Three-photon Rabi model with a Kerr term: lowest level of a sector

A doublet (σz = ±1, σ₊ = σ₋† = |↑⟩⟨↓|) couples to an untruncated oscillator a. In units of a's quantum,
H = a†a + 1.5σz + 0.25a†²a² + 0.2(a³ + a†³)(σ₊ + σ₋).
Enclose the lowest energy E among the states that H connects to |0,↓⟩ (no quanta).

Bounds are rounded outwards (lower ones down, upper ones up). Gaps, misses and percentage errors come from the printed numbers.

a³σ₊ annihilates |0,↓⟩, and a†³σ₊ and a†³σ₋ alternately generate |0,↓⟩, |3,↑⟩, |6,↓⟩, |9,↑⟩, |12,↓⟩, …. In this chain d(n) = ⟨n|H|n⟩ and β(n) = ⟨n−1|H|n⟩², counting sites from 0.
|6j,↓⟩: d(2j) = 6j − 1.5 + 0.25(6j)(6j−1) = 9j² + 4.5j − 1.5, β(2j) = 0.04(6j)(6j−1)(6j−2).
|6j+3,↑⟩: d(2j+1) = (6j+3) + 1.5 + 0.25(6j+3)(6j+2) = 9j² + 13.5j + 6, β(2j+1) = 0.04(6j+3)(6j+2)(6j+1).
Thus d = −1.5, 6, 12, 28.5, 43.5, 69, 93, 127.5, … and β = 0, 0.24, 4.8, 20.16, 52.8, 109.2, 195.84, 319.2, ….

For any weight q > 0, a link can lower the energy by at most qψ(n)² + (β/q)ψ(n−1)², by a completed square. So H ≥ diag R, with R(n) = d(n) − q(n) − β(n+1)/q(n+1) and q(0) = 0. The weights q(2j) = 0.25(6j)(6j−1) and q(2j+1) = 0.25(6j+3)(6j+2) give
R(2j) = 9j² + 4.5j − 1.5 − 0.25(6j)(6j−1) − 0.16(6j+1) = 5.04j − 1.66,
R(2j+1) = 9j² + 13.5j + 6 − 0.25(6j+3)(6j+2) − 0.16(6j+4) = 5.04j + 3.86.
So R = −1.66, 3.86, 3.38, 8.9, 8.42, … and E ≥ R(0) = −1.66.

Now keep sites 0 to 3 exact. Beyond site 3, R(n) ≥ R(4) = 8.42 ≥ x = −1.5337, so there the pivots of H − x, eliminated inwards by p(n) = d(n) − x − β(n+1)/p(n+1), are at least q(n). From q(4) = 33, rounding down:
p(3): 30.0337 − 52.8/33 → 28.4337
p(2): 13.5337 − 20.16/28.4337 → 12.8246
p(1): 7.5337 − 4.8/12.8246 → 7.1594
p(0): 0.0337 − 0.24/7.1594 → 0.0001
All are positive, so E ≥ −1.5337. The state ψ = (500, −34, 6, −1) has Σψ² = 251193 and Σdψ² = −375000 + 6936 + 432 + 28.5 = −367603.5, and the links subtract 2(17000√0.24 + 204√4.8 + 6√20.16) ≥ 17604, so ⟨H⟩ ≤ (−367603.5 − 17604)/251193 ≤ −1.5335.

The coupling lowers the level by S = d(0) − E ≈ 0.0335. Each row is a separate certificate, whose pivots keep more digits than the worked ones.
last site kept | lower (pivots) | upper (chain cut there) | gap/S | time
1 | −1.5349 | −1.5318 | 0.093 | 4 ms
2 | −1.53359 | −1.53343 | 0.0048 | 5 ms
3 | −1.5335232 | −1.5335179 | 1.6e-4 | 5 ms
4 | −1.53352188 | −1.53352168 | 6.0e-6 | 5 ms
5 | −1.5335218291 | −1.5335218236 | 1.6e-7 | 5 ms

The bound −1.66 misses by 378% of S, of which 21% is ⟨R⟩ − R(0) and 79% the dropped squares. Uncertified, ⟨a†a⟩ ≈ 0.0148 and ⟨σz⟩ ≈ −0.991.

Second-order perturbation theory about site 0 gives −1.5 − 0.24/7.5 ≈ −1.53200, which is too high by 4.5% of S. Fourth order adds (0.24/7.5²)(0.24/7.5 − 4.8/13.5) ≈ −0.00138, and the sum, −1.53338, is too high by 0.42% of S. Without the odd links (rotating-wave approximation) the lowest level is the unpaired |0,↓⟩, at −1.5, which is too high by 100% of S.

With the couplings scaled by λ, new round weights, and the miss and S taken from each row's upper bound:
λ | bound from the least R | E | its miss/S
0.25 | −1.51000 | [−1.50201, −1.50200] | 400%
0.5 | −1.54000 | [−1.50809, −1.50808] | 395%
1.5 | −1.8600 | [−1.5810, −1.5809] | 345%
2 | −2.140 | [−1.666, −1.665] | 288%
3 | −6.60 | [−4.36, −4.35] | 79%